Bounds on ground-state correlations in the extended Hubbard model on the square lattice with flux π at n = 1

Spin-½ electrons move on an infinite two-dimensional lattice with sites A and B in each cell. Each cell's bonds, with the far end's cell offset in brackets, are of two types:
  α: A–B, B–A(1,0), with t = 1
  β: A–A(0,1), with t = 1; B–B(0,1), with t = −1
Each site has four bonds.

  H = Σ_bonds [−t T_ij + V q_i q_j] + Σ_sites (U/2) q_i²,

with T_ij = Σ_σ (c†_iσ c_jσ + h.c.) and q_i = n_i − 1. Here V = 1.5 and U = 4. There is n = 1 electron per site, and e is the ground-state energy per site. What can be proved about ⟨q(A00)²⟩ and ⟨T(A00,A01)⟩ and about other local means, in any ground state averaged over the translations and point symmetries of H? Sites are named by position, so B10 is site B of cell (1,0).

Bounds and proved ranges are rounded outwards (lower ends down, upper ends up). Percentages and ratios come from the printed numbers.

Averaging also over spin rotations and the particle–hole symmetry changes none of the means bounded here. The state's expectation values (moments) have the given density, and obey four more kinds of constraint. Minimizing and maximizing a mean over all symmetric moments that do so is a semidefinite program, whose dual certifies the range. Symmetries may change signs of c, so within a type a hopping on a bond of opposite t counts with a minus sign.

Positivity: ⟨O†O⟩ ≥ 0 for every O on one bond, and for all linear combinations of the following. Operators are taken from windows: those of radius 0 to 3, counted in bonds, around the sites A00 B00 A01 hold 3, 10, 21 and 36 sites. The largest supplies c_i; b_i. That of radius 1 supplies S_i; {n_i, n_i²}; c_i c_i; c†_i c_j; c_i c_j; q_i c_j; S_i c_j; c†_i c_j c_j. Here a pair i, j is a bond; b_iσ = (2n_i,−σ − 1)c_iσ; S is the spin. Adjoints and all spin components are included. Positivity is also imposed for all O on the sites A00 B00 A01 B01. These involve 803 moments and give e ≥ −1.6933.

Energy: a ground state lies below every trial state. Uncorrelated sites, filled at random so as to minimize just the on-site terms, have energy 0. A Hartree–Fock state in a doubled cell (densities that differ by up to 1.62 on equivalent sites) gives e ≤ −1.5976. Separate strips holding 7/8 of the bonds, in matrix-product states of bond dimension 50, give e ≤ −1.4681. So the moments' energy is held below −1.5976.

Stationarity: ⟨[H, O]⟩ = 0 for every number-conserving O. A search among O of low degree gave five independent equations with no new moments, raising the bound to −1.6878.

Stability: the state is a ground state of H − μN for some chemical potential μ, so ⟨O†[H − μN, O]⟩ ≥ 0. This is imposed for linear combinations of one-site operators from the window of radius 1. Particle–hole symmetry allows μ = 0, so they may add or remove particles. For Hermitian O it is the sum rule ⟨[O, [H, O]]⟩ ≥ 0:
  O = q(A00) gives 2⟨T(A00,B00)⟩ + 2⟨T(A00,A01)⟩ ≥ 0.

The table has the proved ranges as constraints are added, and then as some are weakened again.
constraints | ⟨q(A00)²⟩ | ⟨T(A00,A01)⟩ | seconds
single bonds and energy | 0.039 to 0.995 | −0.964 to 2.000 | <0.1
positivity and energy | 0.505 to 0.909 | 0.325 to 0.977 | 5
+ stationarity | 0.542 to 0.891 | 0.377 to 0.933 | 4
+ stability | 0.542 to 0.891 | 0.377 to 0.933 | 5
no energy ceiling | 0.013 to 0.988 | −0.162 to 1.183 | 5
no energy ceiling and no stability | 0.000 to 1.000 | −1.197 to 1.206 | 4
For ⟨q(A00)²⟩, stationarity narrows the range by 14%. With no ceiling it is 2.8 times as wide. For ⟨T(A00,A01)⟩, stationarity narrows the range by 15%. With no ceiling it is 2.4 times as wide, and there stability cuts 44% of the range.

With all constraints, and P_ij = c†_i↑ c†_i↓ c_j↓ c_j↑ + h.c., the proved ranges are these, beside uncertified values.
mean | bonds apart | proved range | best trial state
⟨q(A00)²⟩ | 0 | 0.542 to 0.891 | 0.828
⟨T(A00,A01)⟩ | 1 | 0.377 to 0.933 | 0.580
⟨S(A00)·S(B00)⟩ | 1 | −0.141 to 0.009 | −0.032
⟨S(A00)·S(A10)⟩ | 2 | −0.142 to 0.148 | −0.001
⟨S(A00)·S(B01)⟩ | 2 | −0.101 to 0.081 | 0.000
⟨q(A00) q(A01)⟩ | 1 | −0.835 to −0.317 | −0.698
⟨q(A00) q(B01)⟩ | 2 | 0.237 to 0.820 | 0.656
⟨q(A00) q(A02)⟩ | 2 | 0.184 to 0.825 | 0.655
⟨P(A00,A01)⟩ | 1 | −0.137 to 0.233 | 0.042

The sign of the spin correlation is left open for ⟨S(A00)·S(B00)⟩, ⟨S(A00)·S(A10)⟩ and ⟨S(A00)·S(B01)⟩. The energy itself is known to 5.6% of the 1.5976 gained over the uncorrelated sites: −1.6878 ≤ e ≤ −1.5976.